Bottom of the lowest band, from local energies, in an orthorhombic lattice with space group Pca2₁

A particle in the infinite continuum has H = −∇² + V, where

V = −0.2 C₁ − 0.4 C₂ − 0.5 C₃ + 0.2 C₄
C₁ = cos y
C₂ = sin x sin y
C₃ = cos x sin y sin z
C₄ = sin 2x cos z

The coordinates are the phases bᵢ·r of the cell's reciprocal basis, so ∇² = ∂x² + 1.5∂y² + 2∂z², with energies in units of ħ²b₁²/2m. Reciprocal vectors G = (h, j, l) have integer entries, and |G|² = h² + 1.5j² + 2l². Bound the least energy E₀, which is measured from V's mean.

Bounds are rounded outwards (lower ones down, upper ones up). Percentages come from the printed numbers.

Term by term V ≥ −(0.2×1 + 0.4×1 + 0.5×1 + 0.2×1) = −1.3, and subdividing the cell proves V ≥ v = −0.723. To improve on E₀ ≥ −0.723, write H = (∇ + ∇S)†·(∇ + ∇S) + ε, with S real and periodic. Here ε = V + ∇²S − |∇S|² is the local energy of exp(−S). The first term is nonnegative and annihilates exp(−S), so min ε ≤ E₀ ≤ max ε (Barta).

Build S from C₁, C₂, C₃ and C₄. Each symmetrized wave C below has −∇²C = tC, so its coefficient in ∇Cᵢ·∇Cⱼ is that in CᵢCⱼ times (tᵢ + tⱼ − t)/2.

wave | t | size at most
C₁ | 1.5 | 1
C₂ | 2.5 | 1
C₃ | 4.5 | 1
C₄ | 6 | 1
C₅ = cos 2x | 4 | 1
C₆ = cos x sin y cos z | 4.5 | 1
C₇ = sin 2x sin z | 6 | 1
C₈ = cos 2y | 6 | 1
C₉ = sin x sin 2y | 7 | 1
C₁₀ = sin 2x cos y cos z | 7.5 | 1
C₁₁ = cos 2z | 8 | 1
C₁₂ = cos x sin 2y sin z | 9 | 1
C₁₃ = cos 2x cos 2y | 10 | 1
C₁₄ = sin x sin y sin 2z | 10.5 | 1
C₁₅ = sin 2x cos 2y sin z | 12 | 1
C₁₆ = cos 2x cos 2z | 12 | 1
C₁₇ = cos 3x sin y cos z | 12.5 | 1
C₁₈ = cos 2y cos 2z | 14 | 1
C₁₉ = cos 4x | 16 | 1
C₂₀ = cos 2x cos 2y cos 2z | 18 | 1
C₂₁ = sin 3x sin y sin 2z | 18.5 | 1
C₂₂ = cos 4x cos 2z | 24 | 1

C₁² = 1/2 + (1/2) C₈, so |∇C₁|² = 3/4 − (3/4) C₈
C₁C₂ = (1/2) C₉, so ∇C₁·∇C₂ = −(3/4) C₉
C₁C₃ = (1/2) C₁₂, so ∇C₁·∇C₃ = −(3/4) C₁₂
C₁C₄ = C₁₀, so ∇C₁·∇C₄ = 0
C₂² = 1/4 − (1/4) C₅ − (1/4) C₈ + (1/4) C₁₃, so |∇C₂|² = 5/8 − (1/8) C₅ + (1/8) C₈ − (5/8) C₁₃
C₂C₃ = (1/4) C₇ − (1/4) C₁₅, so ∇C₂·∇C₃ = (1/8) C₇ + (5/8) C₁₅
C₂C₄ = (1/2) C₆ − (1/2) C₁₇, so ∇C₂·∇C₄ = C₆ + C₁₇
C₃² = 1/8 + (1/8) C₅ − (1/8) C₈ − (1/8) C₁₁ − (1/8) C₁₃ − (1/8) C₁₆ + (1/8) C₁₈ + (1/8) C₂₀, so |∇C₃|² = 9/16 + (5/16) C₅ − (3/16) C₈ − (1/16) C₁₁ + (1/16) C₁₃ + (3/16) C₁₆ − (5/16) C₁₈ − (9/16) C₂₀
C₃C₄ = (1/4) C₁₄ + (1/4) C₂₁, so ∇C₃·∇C₄ = −C₂₁
C₄² = 1/4 + (1/4) C₁₁ − (1/4) C₁₉ − (1/4) C₂₂, so |∇C₄|² = 3/2 + (1/2) C₁₁ + (1/2) C₁₉ + (3/2) C₂₂

For S = s₁C₁ + s₂C₂ + s₃C₃ + s₄C₄, ε has mean −0.75 s₁² − 0.625 s₂² − 0.5625 s₃² − 1.5 s₄², and its terms include C₁ times −0.2 − 1.5 s₁, C₂ times −0.4 − 2.5 s₂, C₃ times −0.5 − 4.5 s₃ and C₄ times 0.2 − 6 s₄.

The coefficients −2/15, −0.16, −1/9 and 1/30 would make ∇²S cancel V. Tuned for a term-by-term estimate, S = −0.13 C₁ − 0.16 C₂ − 0.11 C₃ + 0.033 C₄ gives
ε = −0.03711475 − 0.005 C₁ − 0.005 C₃ + 0.002 C₄ − 0.00058125 C₅ + 0.01056 C₆ − 0.0044 C₇ + 0.01174375 C₈ + 0.0312 C₉ + 0.00021175 C₁₁ + 0.02145 C₁₂ + 0.01524375 C₁₃ − 0.022 C₁₅ − 0.00226875 C₁₆ + 0.01056 C₁₇ + 0.00378125 C₁₈ − 0.0005445 C₁₉ + 0.00680625 C₂₀ − 0.00726 C₂₁ − 0.0016335 C₂₂.
The waves add up to at most 0.16225 in size, so E₀ ≥ −0.1994.

Tuned for the true minimum, S = −0.11 C₁ − 0.14 C₂ − 0.11 C₃ + 0.034 C₄ gives
ε = −0.02986525 − 0.035 C₁ − 0.05 C₂ − 0.005 C₃ − 0.004 C₄ − 0.00133125 C₅ + 0.00952 C₆ − 0.00385 C₇ + 0.00889375 C₈ + 0.0231 C₉ + 0.00017825 C₁₁ + 0.01815 C₁₂ + 0.01149375 C₁₃ − 0.01925 C₁₅ − 0.00226875 C₁₆ + 0.00952 C₁₇ + 0.00378125 C₁₈ − 0.000578 C₁₉ + 0.00680625 C₂₀ − 0.00748 C₂₁ − 0.001734 C₂₂.
At (0, π/2, π), ε ≈ −0.0856, and subdivision proves −0.0942 ≤ ε ≤ 0.062 everywhere.

Since min ε is concave in S, it can be maximized numerically, and then proved by subdivision. The listed waves join S in order of their terms' sizes in the last ε above. The shortfall is measured from the upper end of −0.037515 ≤ E₀ ≤ −0.037514, which Ritz's method and a Schur complement give in 436 fully symmetric functions (the ground state is positive, so it has that symmetry).

waves in S | rounded coefficients of C₁, C₂, C₃, C₄ | E₀ ≥ | relative shortfall | time
C₁, C₂, C₃ and C₄ | −0.11, −0.14, −0.11, 0.035 | −0.0905 | 141% | 0.2 s
+ C₉, C₁₅ | −0.11, −0.14, −0.11, 0.035 | −0.0904 | 141% (little gain) | 0.2 s
+ C₆, C₁₂, C₁₃ | −0.12, −0.16, −0.11, 0.033 | −0.0630 | 68% | 0.2 s
+ C₇, C₈, C₁₇, C₂₀, C₂₁ | −0.13, −0.16, −0.11, 0.033 | −0.0451 | 20% | 0.5 s
+ C₅, C₁₀, C₁₁, C₁₄, C₁₆, C₁₈, C₁₉, C₂₂ | −0.13, −0.16, −0.11, 0.033 | −0.0407 | 8.5% | 0.6 s
+ 22 more from the previous row's ε | −0.13, −0.16, −0.11, 0.033 | −0.03843 | 2.4% | 1.2 s

Second-order perturbation theory gives −0.2²×(1/2)/1.5 − 0.4²×(1/4)/2.5 − 0.5²×(1/8)/4.5 − 0.2²×(1/4)/6 ≈ −0.03794, which is provably too low, by about 1.1% of |E₀|.

Scale V by λ, and compare the first row's bound and relative shortfall with those of the Schur complement on the 10 functions of least t, which lowers λV among the rest to a floor proved afresh for each λ. Barta's bounds use the unrounded coefficients.

λ | E₀ at most | floor of λV | rounded coefficients in S | Barta | Schur
0.25 | −0.002369802 | −0.181 | −0.033, −0.039, −0.028, 0.0085 | −0.00633 (167%) | −0.002369815 (0.00055%)
1 | −0.037514 | −0.723 | −0.11, −0.14, −0.11, 0.035 | −0.0905 (141%) | −0.037528 (0.037%)
4 | −0.5286 | −2.89 | −0.25, −0.39, −0.35, 0.13 | −0.931 (76%) | −0.5383 (1.8%)
16 | −4.94 | −11.6 | −0.49, −0.87, −0.96, 0.37 | −6.50 (32%) | −6.95 (41%)

Barta's bound is the higher only at λ = 16.